Ground-state bootstrap of a soft mode with two components

On the whole of ℝ², with ħ = 1, H = ½(p_x² + p_y²) + V and
  V = 3(x² + y²) + 0.25(x² + y²)² + 0.5(x² + y²)³ − 2(x + y).
Bound the ground energy E₀ on both sides.

Bounds, including derived ones, are rounded outwards (lower ones down, upper ones up). Widths and growth factors come from the printed numbers, and keep two significant digits.

Expanded, V = 0.5x⁶ + 1.5x⁴y² + 1.5x²y⁴ + 0.5y⁶ + 0.25x⁴ + 0.5x²y² + 0.25y⁴ + 3x² + 3y² − 2x − 2y. The ground state is invariant under (x, y) → (y, x). The partial derivatives of V are
  V_x = 3x⁵ + 6x³y² + 3xy⁴ + x³ + xy² + 6x − 2
  V_y = 3x⁴y + 6x²y³ + 3y⁵ + x²y + y³ + 6y − 2
Stationarity, ⟨[H, O]⟩ = 0, gives
  O = xp_x: ⟨p_x²⟩ = 3⟨x⁶⟩ + 6⟨x⁴y²⟩ + 3⟨x²y⁴⟩ + ⟨x⁴⟩ + ⟨x²y²⟩ + 6⟨x²⟩ − 2⟨x⟩
  O = p_x: 3⟨x⁵⟩ + 6⟨x³y²⟩ + 3⟨xy⁴⟩ + ⟨x³⟩ + ⟨xy²⟩ + 6⟨x⟩ − 2 = 0
So E₀ = ⟨ε⟩, with ε = 2x⁶ + 6x⁴y² + 6x²y⁴ + 2y⁶ + 0.75x⁴ + 1.5x²y² + 0.75y⁴ + 6x² + 6y² − 3x − 3y.

Every state has ⟨O†O⟩ ≥ 0, and the ground state also has ⟨O†[H, O]⟩ ≥ 0, as O cannot lower its energy. For O = ∂_x + W, with a polynomial W, these are ⟨P⟩ ≥ 0 and ⟨N⟩ ≥ 0, where
  P = xV_x + W² − W_x, N = ½V_xx − 2WV_x + 0.5|∇W|², and likewise in the other variables.

From below:
  O = ∂_x − 0.7 + 2.6x − 0.03y + 0.09x² + 0.07xy − 0.01y² + 0.37x³ − 0.03x²y + 0.37xy² + 0.11y³: P₁ = 3.1369x⁶ − 0.0222x⁵y + 6.2747x⁴y² + 0.0592x³y³ + 3.1303x²y⁴ + 0.0814xy⁵ + 0.0121y⁶ + 0.0666x⁵ + 0.0464x⁴y + 0.055x³y² + 0.0722x²y³ + 0.008xy⁴ − 0.0022y⁵ + 2.9321x⁴ − 0.1656x³y + 2.9289x²y² + 0.5484xy³ − 0.0065y⁴ − 0.05x³ + 0.4006x²y − 0.5742xy² − 0.1534y³ + 11.524x² − 0.194xy − 0.3551y² − 5.82x − 0.028y − 2.11
  O = ∂_y − 0.7 − 0.03x + 2.6y − 0.01x² + 0.07xy + 0.09y² + 0.11x³ + 0.37x²y − 0.03xy² + 0.37y³: P₂ = 0.0121x⁶ + 0.0814x⁵y + 3.1303x⁴y² + 0.0592x³y³ + 6.2747x²y⁴ − 0.0222xy⁵ + 3.1369y⁶ − 0.0022x⁵ + 0.008x⁴y + 0.0722x³y² + 0.055x²y³ + 0.0464xy⁴ + 0.0666y⁵ − 0.0065x⁴ + 0.5484x³y + 2.9289x²y² − 0.1656xy³ + 2.9321y⁴ − 0.1534x³ − 0.5742x²y + 0.4006xy² − 0.05y³ − 0.3551x² − 0.194xy + 11.524y² − 0.028x − 5.82y − 2.11
  ε − 0.507P₁ − 0.507P₂ − 0.003V_x − 0.003V_y = 0.403457x⁶ − 0.0300144x⁵y + 1.231665x⁴y² − 0.0600288x³y³ + 1.231665x²y⁴ − 0.0300144xy⁵ + 0.403457y⁶ − 0.0416508x⁵ − 0.0365808x⁴y − 0.0824904x³y² − 0.0824904x²y³ − 0.0365808xy⁴ − 0.0416508y⁵ − 0.7332792x⁴ − 0.1940796x³y − 1.4699046x²y² − 0.1940796xy³ − 0.7332792y⁴ + 0.1001238x³ + 0.0850152x²y + 0.0850152xy² + 0.1001238y³ + 0.3373677x² + 0.196716xy + 0.3373677y² − 0.053064x − 0.053064y + 2.15154
This is 2.146 plus a sum of squares, whose exact Gram matrix has size 9.
Hence E₀ ≥ 2.146.

From above:
  O = ∂_x + 3.1x + 0.05y + 0.05xy − 0.05y² + 0.03x²y − 0.03y³: N₃ = −0.18x⁷y − 0.18x⁵y³ + 0.18x³y⁵ + 0.18xy⁷ − 0.3x⁶y + 0.3x⁵y² − 0.6x⁴y³ + 0.6x³y⁴ − 0.3x²y⁵ + 0.3xy⁶ − 18.6x⁶ − 0.36x⁵y − 37.2x⁴y² − 0.6x³y³ − 18.6x²y⁴ − 0.24xy⁵ − 0.1x⁴y + 0.1x³y² − 0.1x²y³ + 0.1xy⁴ + 1.30045x⁴ − 0.46x³y + 2.7991x²y² + 0.26xy³ + 1.50405y⁴ + 0.0015x³ − 0.483x²y + 0.5985xy² − 0.111y³ − 35.69725x² − 0.219xy + 0.30175y² + 12.4025x + 0.35y + 7.80625
  O = ∂_y + 0.05x + 3.1y − 0.05x² + 0.05xy − 0.03x³ + 0.03xy²: N₄ = 0.18x⁷y + 0.18x⁵y³ − 0.18x³y⁵ − 0.18xy⁷ + 0.3x⁶y − 0.3x⁵y² + 0.6x⁴y³ − 0.6x³y⁴ + 0.3x²y⁵ − 0.3xy⁶ − 0.24x⁵y − 18.6x⁴y² − 0.6x³y³ − 37.2x²y⁴ − 0.36xy⁵ − 18.6y⁶ + 0.1x⁴y − 0.1x³y² + 0.1x²y³ − 0.1xy⁴ + 1.50405x⁴ + 0.26x³y + 2.7991x²y² − 0.46xy³ + 1.30045y⁴ − 0.111x³ + 0.5985x²y − 0.483xy² + 0.0015y³ + 0.30175x² − 0.219xy − 35.69725y² + 0.35x + 12.4025y + 7.80625
  −ε − 0.18N₃ − 0.18N₄ − 0.1V_x − 0.1V_y = 1.348x⁶ + 0.108x⁵y + 4.044x⁴y² + 0.216x³y³ + 4.044x²y⁴ + 0.108xy⁵ + 1.348y⁶ − 0.3x⁵ − 0.3x⁴y − 0.6x³y² − 0.6x²y³ − 0.3xy⁴ − 0.3y⁵ − 1.25481x⁴ + 0.036x³y − 2.507676x²y² + 0.036xy³ − 1.25481y⁴ − 0.08029x³ − 0.12079x²y − 0.12079xy² − 0.08029y³ + 0.37119x² + 0.07884xy + 0.37119y² + 0.10455x + 0.10455y − 2.41025
This is −2.43 plus a sum of squares, whose exact Gram matrix has size 9.
Hence E₀ ≤ 2.43.

Give weight 1 to x and y and weight 3 to each momentum. Both conditions, for all O up to a total weight, and stationarity, for products of two such O, form a semidefinite program in the moments. Its least and greatest ⟨H⟩ bound E₀, and its duals are checked exactly. The width between the bounds is relative to the zero-point energy, E₀ − min V ≈ 2.85.

constraints | free moments | lower | upper | width | seconds
⟨V⟩ with position moments only | 15 | −0.6510 | none | — | 0.02
weight 3, without ⟨O†[H, O]⟩ ≥ 0 | 14 | 2.152 | none | — | 0.03
weight 3 (12 operators) | 19 | 2.152 | 2.35 | 0.069 | 0.06
weight 4 (21 operators) | 34 | 2.1896 | 2.1985 | 0.0031 | 0.1
weight 5 (33 operators) | 52 | 2.194455 | 2.19464 | 6.5×10⁻⁵ | 0.4
weight 6 (51 operators) | 70 | 2.19451488 | 2.1945166 | 6.0×10⁻⁷ | 1
weight 7 (75 operators) | 97 | 2.19451521 | 2.19451522 | 3.5×10⁻⁹ | 4

Trial states give E₀ ≤ 2.2011 (Hartree product) and E₀ ≤ 2.19451522 (44 oscillator states a variable). The bootstrap's upper bound passes the first at weight 4.

With constraints left out at weight 4, each bound's distance from the opposite end of the best interval, [2.19451521, 2.19451522], grows by the factor in brackets:

restriction | lower | upper
momenta appear in no product | 2.169 (×5.2) | 2.34 (×37)
no O above weight 3 mixes variables | 2.169 (×5.2) | 2.265 (×18)
⟨O†O⟩ only without momenta | 0.93 (×260) | 2.288 (×23)
⟨O†[H, O]⟩ ≥ 0 only to weight 3, stationarity kept | 2.180 (×3.0) | 2.2003 (×1.5)
⟨O†O⟩ only to weight 3 | 2.157 (×7.6) | 2.278 (×21)

The same constraints bound other means. The further columns are uncertified.

mean of | certified at weight 4 | a loose optimum at weight 3, without ⟨O†[H, O]⟩ ≥ 0 | Hartree product state
x | [0.2245, 0.2259] | 0.23 | 0.22
x² | [0.2135, 0.2149] | 0.22 | 0.21
xy | [0.0462, 0.0475] | 0.048 | 0.050
x⁴ | [0.1241, 0.1276] | 0.14 | 0.12
p_x² | [1.5404, 1.5482] | 1.51 | 1.55

The covariance of x and y is in [−0.0049, −0.0029], so they are anticorrelated. O = x − y − 0.06x² + 0.06y² − 0.02x³ + 0.02x²y − 0.02xy² + 0.02y³ has zero mean, ⟨O[H, O]⟩ ≤ 0.9207 and ⟨O²⟩ ≥ 0.3076, so E₁ − E₀ ≤ 2.994 (diagonalization gives 2.972). The harmonic approximation min V + ½Σω, with min V ≈ −0.651 and ω ≈ 2.51, 2.68, gives 1.944, which is provably too low.